Weighted clusters for the mixed-field Ising antiferromagnet on the J₁–J₂ pyrochlore lattice, J = (1, 1), g = 15, h = 7

Spins 1/2 with Pauli matrices X, Y, Z sit on the infinite J₁–J₂ pyrochlore lattice. Its 3D cell has four sites (A1 to A4), and A2(0,0,1) is A2 shifted by (0,0,1) cells. Each cell's 36 bonds form two symmetry classes:
class 1, J₁ = 1: A1–A2, A1–A2(0,0,1), A1–A3, A1–A3(1,0,0), A1–A4, A1–A4(0,1,0), A2–A3(1,0,0), A2–A3(0,0,−1), A2–A4(0,1,0), A2–A4(0,0,−1), A3–A4, A3–A4(−1,1,0) (first neighbours, making a connected net)
class 2, J₂ = 1: A1–A2(−1,0,0), A1–A2(0,−1,0), A1–A2(1,0,1), A1–A2(0,1,1), A1–A3(0,1,0), A1–A3(0,0,−1), A1–A3(1,−1,0), A1–A3(1,0,1), A1–A4(1,0,0), A1–A4(0,0,−1), A1–A4(−1,1,0), A1–A4(0,1,1), A2–A3, A2–A3(0,1,0), A2–A3(1,0,−1), A2–A3(1,−1,−1), A2–A4, A2–A4(1,0,0), A2–A4(0,1,−1), A2–A4(−1,1,−1), A3–A4(−1,0,0), A3–A4(0,1,0), A3–A4(−1,0,−1), A3–A4(0,1,1) (second neighbours, making a connected net)
H = Σ J ZᵢZⱼ − h Σ Xᵢ − g Σ Zᵢ counts each bond once, with g = 15 and h = 7. Bound the ground-state energy per site, e.

Bounds are rounded outwards (lower ones down, upper ones up). Unless stated otherwise, gaps and percentages come from the printed numbers.

Let z₁, z₂ be the means of ⟨ZZ⟩ over each class, x that of ⟨X⟩ over the sites and m that of ⟨Z⟩ over the sites. Then e = 3z₁ + 6z₂ − 7x − 15m. A site's X term anticommutes with its half of its bonds plus its Z term, of norm 24. Their squares add, so e ≥ −√(7² + 24²) ≥ −25.0000.

Any state bounds e from above. These repeat a unit along the given cell vectors, perhaps with commuting or disjoint gates on top, so that interval arithmetic can evaluate them on the infinite lattice.
optimized unit | repeated by | e ≤
four unentangled spins | (1,0,0) (0,1,0) (0,0,1) | −11.3776
four spins with 36 commuting gates exp(−iθSᶻSᶻ), one a bond, in local axes | (1,0,0) (0,1,0) (0,0,1) | −11.4758
one 16-site cluster | (1,1,1) (1,0,2) (1,−1,−1) | −11.4229
one 16-site cluster joined by four 4-site gates | (1,1,1) (1,0,2) (1,−1,−1) | −11.4394

For Anderson's cluster bound, spread one cell's total couplings, 12 for z₁, 24 for z₂, −28 for x and −60 for m, over the matching terms in a cluster, to make an operator W. Averaged over its symmetry copies, ⟨W⟩ = 4e in the ground state, so e ≥ λ/4 for its lowest eigenvalue λ. The weights can be tuned, and other terms added with weights that cancel over equivalent places, since neither changes that average. These are six of 49 clusters tried with tuned weights, each the best trade-off of bound and simplicity in its size range, except III, picked as a weaker contrast:
I, a triangle with two of its 33 neighbours: A1, A2, A4, A3, A3(1,0,0)
II, a triangle with four of its 33 neighbours: A1, A2, A4, A3, A3(1,0,0), A2(−1,0,0), A4(1,0,0)
III, A1 with six of its 18 neighbours: A1, A2, A3, A4, A2(0,0,1), A3(1,0,0), A4(0,1,0)
IV, a class-1 triangle with six of its 31 neighbours: A1, A2, A4(0,1,0), A3, A3(0,1,0), A3(0,0,−1), A1(1,0,0), A4(1,0,0), A2(1,0,1)
V, a square with seven of its 43 neighbours: A1, A2, A1(1,0,0), A2(1,0,1), A3(1,0,0), A4(1,0,0), A4(0,1,0), A1(0,0,−1), A2(1,0,0), A2(0,0,1), A1(1,0,1)
VI, A1 with six of its 18 neighbours and six further sites: A1, A2, A3, A4, A2(0,0,1), A3(1,0,0), A4(0,1,0), A1(1,0,0), A1(−1,0,0), A1(0,1,0), A1(0,−1,0), A1(0,0,1), A1(0,0,−1)

The table has certified lower bounds on e, with the number of free weights in brackets. The gap is from a row's best bound to the best trial state's energy, relative to that energy's magnitude, 11.4758.
cluster | sites | bonds by class | equal weights | tuned weights | added pair terms | added three-site terms | gap | seconds
I | 5 | 6+3 | −12.8510 | −11.8848 (7) | −11.8385 (20) | −11.8369 (46) | 3.1% | 0.2
II | 7 | 8+7 | −12.3316 | −11.7720 (12) | −11.7334 (38) | −11.7298 (124) | 2.2% | 3
III | 7 | 12+6 | −12.0592 | −11.8344 (3) | −11.8315 (7) | −11.8241 (17) | 3.0% | 0.3
IV | 9 | 9+12 | −12.9643 | −11.7085 (7) | −11.6529 (21) | −11.6501 (69) | 1.5% | 5
V | 11 | 16+16 | −12.3594 | −11.6625 (14) | −11.6182 (56) | not run | 1.2% | 13
VI | 13 | 18+18 | −12.6450 | −11.6708 (7) | −11.5796 (25) | not run | 0.90% | 32
On VI, tuned weights close 83% of the gap from −12.6450 and added pair terms 7.8%.

Number the sites of V from 1 to 11. Each row's terms share its weight evenly.
for | terms | equal weight | mean in a ground state of that W | tuned weight
z₁ | 1–2, 3–4 | 1.5 | 0.597 | 0.2
z₁ | 1–5, 2–5, 3–5, 4–5 | 3 | −0.416 | 5.3
z₁ | 1–7, 2–7, 3–6, 4–6 | 3 | −0.093 | 0.9
z₁ | 1–10, 2–8, 3–9, 4–11 | 3 | 0.642 | 1
z₁ | 5–6, 5–7 | 1.5 | −0.001 | 4.6
z₂ | 1–4, 2–3 | 3 | 0.585 | 0.3
z₂ | 1–6, 2–6, 3–7, 4–7 | 6 | −0.137 | 1.3
z₂ | 5–8, 5–9, 5–10, 5–11 | 6 | −0.471 | 17.3
z₂ | 6–9, 6–11, 7–8, 7–10 | 6 | −0.117 | 2.9
z₂ | 8–9, 10–11 | 3 | 0.690 | 2.2
x | 1, 2, 3, 4 | −112/11 | 0.610 | −0.8
x | 5 | −28/11 | 0.831 | −18.7
x | 6, 7 | −56/11 | 0.962 | −2.2
x | 8, 9, 10, 11 | −112/11 | 0.528 | −6.3
m | 1, 2, 3, 4 | −240/11 | 0.775 | −5.8
m | 5 | −60/11 | −0.509 | −27.9
m | 6, 7 | −120/11 | −0.072 | −7
m | 8, 9, 10, 11 | −240/11 | 0.836 | −19.3
Equal weights let m be −0.509 on site 5 but 0.836 on the equivalent site 8. Tuning gives these two terms the weights −28 and −4.8, and both means become 0.527 in a mixture of the tuned W's lowest states. With these rounded weights, interval Cholesky factorization proves W ≥ −46.6514, so e ≥ −11.6629. The table's −11.6625 comes from a separate certificate, with the weights tuned to seven decimals.

That optimum still tells apart operators that the lattice makes equivalent. Added terms equalize the sets (a), (b) and (c) in turn, each the best of up to four tried, using ten of the 42 further free weights.
set | added terms | mean just before its turn | weight
(a) | Z₁Z₃, Z₂Z₄ | 0.398 | 0.15
(a) | Z₂Z₁₀, Z₃Z₁₁, Z₁Z₈, Z₄Z₉ | 0.315 | −0.3
(a) | Z₆Z₇ | 0.295 | 0.15
(b) | Y₁Y₂, Y₃Y₄ | 0.069 | 0.27
(b) | Y₁Y₅, Y₂Y₅, Y₃Y₅, Y₄Y₅ | 0.038 | −3.78
(b) | Y₁Y₇, Y₂Y₇, Y₃Y₆, Y₄Y₆ | 0.055 | −1.17
(b) | Y₁Y₁₀, Y₃Y₉, Y₂Y₈, Y₄Y₁₁ | 0.033 | −1.96
(b) | Y₅Y₆, Y₅Y₇ | 0.062 | 6.64
(c) | X₁X₂, X₃X₄ | 0.651 | 0.24
(c) | X₁X₅, X₂X₅, X₃X₅, X₄X₅ | 0.648 | −3.72
(c) | X₁X₇, X₂X₇, X₃X₆, X₄X₆ | 0.653 | −0.91
(c) | X₁X₁₀, X₃X₉, X₂X₈, X₄X₁₁ | 0.643 | −2.76
(c) | X₅X₆, X₅X₇ | 0.657 | 7.15
The 18 earlier weights are now 0.54, 1.97, 1.08, −1.71, 10.12, 0.1, 5.37, 10.59, 6.75, 1.19, 4.52, −14.53, −15.45, −2.54, −5.47, −20.56, −20.17, −13.8. With this rounding, W ≥ −46.5339, so e ≥ −11.6335, a gain of 0.0294. With unrounded weights, the three steps bring 12%, 52% and 36% of the gain. The table's −11.6182 comes from a separate certificate, with all 56 free weights tuned to seven decimals.

The best lower bound is the table's entry for VI with added pair terms, whose certificate isn't printed. So −11.5796 ≤ e ≤ −11.4758, which is 0.0982 to 0.2020 below the unentangled state's −11.3776.
uncertified mean | optimum of cluster VI | best trial state | difference × coefficient in e
z₁ | 0.2656 | 0.2899 | 0.0729
z₂ | 0.2282 | 0.2858 | 0.3456
x | 0.8119 | 0.8215 | −0.0672
m | 0.5375 | 0.5540 | −0.2475
The last column adds up to 0.1038, which is cluster VI's gap.

Retuning cluster V, without added terms, at other values of g gives these bounds, beside its uncertified means:
g | e ≥ | z₁ | z₂ | x | m
9 | −9.1296 | 0.05 | −0.05 | 0.88 | 0.32
11 | −9.8340 | 0.10 | 0.02 | 0.86 | 0.39
13 | −10.6783 | 0.17 | 0.10 | 0.84 | 0.46
17 | −12.7850 | 0.33 | 0.29 | 0.77 | 0.60
19 | −14.0404 | 0.42 | 0.39 | 0.73 | 0.66
23 | −16.9104 | 0.59 | 0.58 | 0.63 | 0.77
Used as a trial state at another g, the original ground state has energy e + (−m)(g − 15), which can't be below that row's bound. Since e ≤ −11.4758, g = 19 gives m ≤ (−14.0404 + 11.4758)/(−4) ≤ 0.642 and g = 11 gives m ≥ (−9.8340 + 11.4758)/4 ≥ 0.410.